Temple's bound with a proved gap for an 11-site piece of the triangular lattice in the Hubbard model

The sites, with one orbital each, lie on a triangular grid:

 1   2   3   4
   5   6       7
         8   9  10  11

The 15 nearest-neighbour bonds are 1–2–3–4, 5–6, 8–9–10–11, 1–5, 2–5, 2–6, 3–6, 4–7, 6–8, 7–9 and 7–10. The Hamiltonian is H = −t Σ hᵢⱼ + Σ εᵢnᵢ + U Σ nᵢ↑nᵢ↓, where hᵢⱼ = Σσ (c†ᵢσ cⱼσ + h.c.) hops along a bond. Here t = 1 and U = 2, so energies are in units of t. The site energy εᵢ is −2 on site 10, and 0 elsewhere.

With six electrons and total spin 1, this finite lattice model has 13,068 multiplets, with energies E₀ ≤ E₁ ≤ …. We bound E₀ from both sides, using only products of the Hamiltonian with vectors.

Bounds are rounded outwards: lower ones (including Temple's ρ) down, and upper ones (the mean energies) up. Differences and percentages come from the printed numbers.

Temple's inequality says that a state with mean energy m and variance σ² gives E₀ ≥ m − σ²/(ρ − m), provided that m < ρ ≤ E₁. It follows from ⟨(H − E₀)(H − ρ)⟩ ≥ 0. A Ritz value for E₁ is an upper bound, so it can't serve as ρ. But the repulsion is positive, so no level Eⱼ falls as U grows, and at U = 0 all are known. The one-electron levels are −3.3451, −3.0234, −1.2801, −1, −0.5255, 0.4090, 0.5910, 1, 1.3473, 1.6885 and 2.1381. Listing their occupations from the lowest up, the free triplets begin:

level | occupations | energy
E₀ | 2211 | −15.0171
E₁ | 22101 | −14.5426
E₂ | 22011 | −14.2625
E₃ | 221001 | −13.6081
E₄ | 2210001 | −13.4261
E₅ | 220101 | −13.3280

The free E₁ gives ρ = −14.543, but at U = 2 the best trial state has m = −13.5790782, which is above it. So start from E₅ ≥ −13.328 and raise U in steps, with the start and the steps planned from the numerical low spectrum up to the final U. Eⱼ ≥ x means that at most j levels lie below x, so finding i of them in a window under x leaves at most j − i below the window, there and at all larger U. Residuals verify each value to 10⁻⁴ (0.3 s in all, without the planning).

U | known | eigenvalues found below that | conclusion
0.1 | E₅ ≥ −13.328 | −13.3316 | E₄ ≥ −13.332
0.3 | E₄ ≥ −13.332 | −13.3465 | E₃ ≥ −13.347
1.15 | E₃ ≥ −13.347 | −13.3578 | E₂ ≥ −13.358
1.45 | E₂ ≥ −13.358 | −13.3822 | E₁ ≥ −13.383

So ρ = −13.383 is valid at U = 2, whereas such a chain from E₃ or E₄ is estimated to end near −13.66 or −13.49. The trial states are Lanczos vectors grown from the free ground triplet, which has Σ⟨nᵢ↑nᵢ↓⟩ = 0.0247 + 0.0893 + 0.0504 + 0.0145 + 0.0556 + 0.0781 + 0.0400 + 0.0218 + 0.0511 + 0.4436 + 0.0075 = 0.8766, and so m ≈ −15.0171 + 2×0.8766. The tridiagonal matrix begins with −13.26, −6.54, −5.21, −1.60, −3.08 on its diagonal and 1.35, 2.84, 4.24, 5.03 beside it. Lehmann's bound is Temple's for the vector of the same Krylov space that makes it highest. Widths are shares of the 0.316 that m gains in all.

Lanczos steps | m ≥ E₀ | σ² | ρ − m | Temple | width | Lehmann | width
0 | −13.263 | 1.81 | −0.120 | no bound | – | no bound | –
1 | −13.5228 | 0.288 | 0.1398 | −15.59 | 654% | −15.37 | 585%
2 | −13.562 | 0.0970 | 0.179 | −14.11 | 173% | −13.96 | 126%
3 | −13.572 | 0.0269 | 0.189 | −13.72 | 47% | −13.68 | 34%
4 | −13.576 | 0.01156 | 0.193 | −13.636 | 19% | −13.614 | 12%
6 | −13.5782 | 0.00267 | 0.1952 | −13.592 | 4.4% | −13.5855 | 2.3%
8 | −13.5787 | 0.000864 | 0.1957 | −13.5832 | 1.4% | −13.5806 | 0.60%
10 | −13.57895 | 0.000438 | 0.19595 | −13.5812 | 0.71% | −13.57966 | 0.22%
12 | −13.579047 | 0.000158 | 0.196047 | −13.57986 | 0.26% | −13.57932 | 0.086%
15 | −13.5790782 | 0.0000192 | 0.1960782 | −13.579177 | 0.031% | −13.579122 | 0.014%

Taking E₀ ≈ −13.5790782, after two steps the upper bound is off by 0.017 and Temple's by 0.53. The inequality allows the admixed states to sit at ρ, 0.196 above E₀, while their typical excitation energy σ²/(m − E₀) is 0.0970/0.017 ≈ 5.7. The numerical E₁ ≈ −13.039 in place of ρ would narrow Temple's last bracket by a factor of 2.75. Temple's last bound is −13.579177, and Lehmann's best gives −13.579122 ≤ E₀ ≤ −13.5790782. This triplet is nondegenerate, with the next at least 0.1960782 higher.